Bottom of the lowest band, from local energies, in a tetragonal lattice with space group P4₁2₁2

A particle in the infinite continuum has H = −∇² + V, where

V = −2 C₁ + 2 C₂
C₁ = sin x cos z + sin x sin z + sin y cos z − sin y sin z
C₂ = sin(x + y) cos z − sin(x − y) sin z

The coordinates are the phases bᵢ·r of the cell's reciprocal basis, so ∇² = ∂x² + ∂y² + 1.5∂z², with energies in units of ħ²b₁²/2m. Reciprocal vectors G = (h, j, l) have integer entries, and |G|² = h² + j² + 1.5l². Bound the least energy E₀, which is measured from V's mean.

Bounds are rounded outwards (lower ones down, upper ones up). Percentages come from the printed numbers.

Term by term V ≥ −(2×4 + 2×2) = −12, and subdividing the cell proves V ≥ v = −5.2. To improve on E₀ ≥ −5.2, write H = (∇ + ∇S)†·(∇ + ∇S) + ε, with S real and periodic. Here ε = V + ∇²S − |∇S|² is the local energy of exp(−S). The first term is nonnegative and annihilates exp(−S), so min ε ≤ E₀ ≤ max ε (Barta).

Build S from C₁ and C₂. Each symmetrized wave C below has −∇²C = tC, so its coefficient in ∇Cᵢ·∇Cⱼ is that in CᵢCⱼ times (tᵢ + tⱼ − t)/2.

wave | t | size at most
C₁ | 2.5 | 4
C₂ | 3.5 | 2
C₃ = cos 2x + cos 2y | 4 | 2
C₄ = sin 2x sin y + sin x sin 2y | 5 | 2
C₅ = cos x cos 2z + cos y cos 2z | 7 | 2
C₆ = cos 2x cos 2y | 8 | 1
C₇ = sin x sin y cos 2z | 8 | 1
C₈ = cos 2x sin 2z − cos 2y sin 2z | 10 | 2
C₉ = cos 2x cos y cos 2z + cos x cos 2y cos 2z | 11 | 2
C₁₀ = sin 2x sin y sin 2z − sin x sin 2y sin 2z | 11 | 2
C₁₁ = sin 2x sin 2y cos 2z | 14 | 1

C₁² = 1 − (1/2) C₃ + 2 C₇ − (1/2) C₈, so |∇C₁|² = 5/2 − (1/4) C₃ − 3 C₇ + (5/4) C₈
C₁C₂ = (1/2) C₄ + (1/2) C₅ − (1/2) C₉ + (1/2) C₁₀, so ∇C₁·∇C₂ = (1/4) C₄ − (1/4) C₅ + (5/4) C₉ − (5/4) C₁₀
C₂² = 1/2 − (1/2) C₆ + (1/2) C₈ + (1/2) C₁₁, so |∇C₂|² = 7/4 + (1/4) C₆ − (3/4) C₈ − (7/4) C₁₁

For S = s₁C₁ + s₂C₂, ε has mean −2.5 s₁² − 1.75 s₂², and its terms include C₁ times −2 − 2.5 s₁ and C₂ times 2 − 3.5 s₂.

The coefficients −0.8 and 4/7 would make ∇²S cancel V. Tuned for a term-by-term estimate, S = −0.34 C₁ + 0.44 C₂ gives
ε = −0.6278 − 1.15 C₁ + 0.46 C₂ + 0.0289 C₃ + 0.0748 C₄ − 0.0748 C₅ − 0.0484 C₆ + 0.3468 C₇ + 0.0007 C₈ + 0.374 C₉ − 0.374 C₁₀ + 0.3388 C₁₁.
The waves add up to at most 8.109 in size, so E₀ ≥ −8.74, which is no better than v.

Tuned for the true minimum, S = −0.44 C₁ + 0.34 C₂ gives
ε = −0.6863 − 0.9 C₁ + 0.81 C₂ + 0.0484 C₃ + 0.0748 C₄ − 0.0748 C₅ − 0.0289 C₆ + 0.5808 C₇ − 0.1553 C₈ + 0.374 C₉ − 0.374 C₁₀ + 0.2023 C₁₁.
Subdivision proves −2.47 ≤ ε ≤ 2.3 everywhere.

Since min ε is concave in S, it can be maximized numerically, and then proved by subdivision. The listed waves join S in order of their terms' sizes in the last ε above. The shortfall is measured from the upper end of −1.653 ≤ E₀ ≤ −1.652, which Ritz's method and a Schur complement give in 564 fully symmetric functions (the ground state is positive, so it has that symmetry).

waves in S | rounded coefficients of C₁, C₂ | E₀ ≥ | relative shortfall | time
C₁ and C₂ | −0.43, 0.34 | −2.464 | 49% | 0.1 s
+ C₉, C₁₀ | −0.47, 0.43 | −2.293 | 39% | 0.9 s
+ C₇, C₈, C₁₁ | −0.55, 0.42 | −2.135 | 29% | 3.0 s
+ C₃, C₄, C₅, C₆ | −0.57, 0.45 | −1.898 | 15% | 0.6 s
+ 11 more from the previous row's ε | −0.61, 0.48 | −1.780 | 7.7% | 0.9 s

Add one wave to C₁ and C₂ and optimize again, for six of the nine others. C₄ with a rounded coefficient of 0.035 gives E₀ ≥ −2.281 (removing 23% of the shortfall), C₇ with 0.046 gives −2.276 (23%), C₉ with 0.046 gives −2.326 (17%) and C₁₁ with 0.018 gives −2.408 (6.9%). C₈ and C₁₀ each remove little or nothing.

Second-order perturbation theory gives −2²×1/2.5 − 2²×(1/2)/3.5 ≈ −2.171, which is provably too low, by about 31% of |E₀|.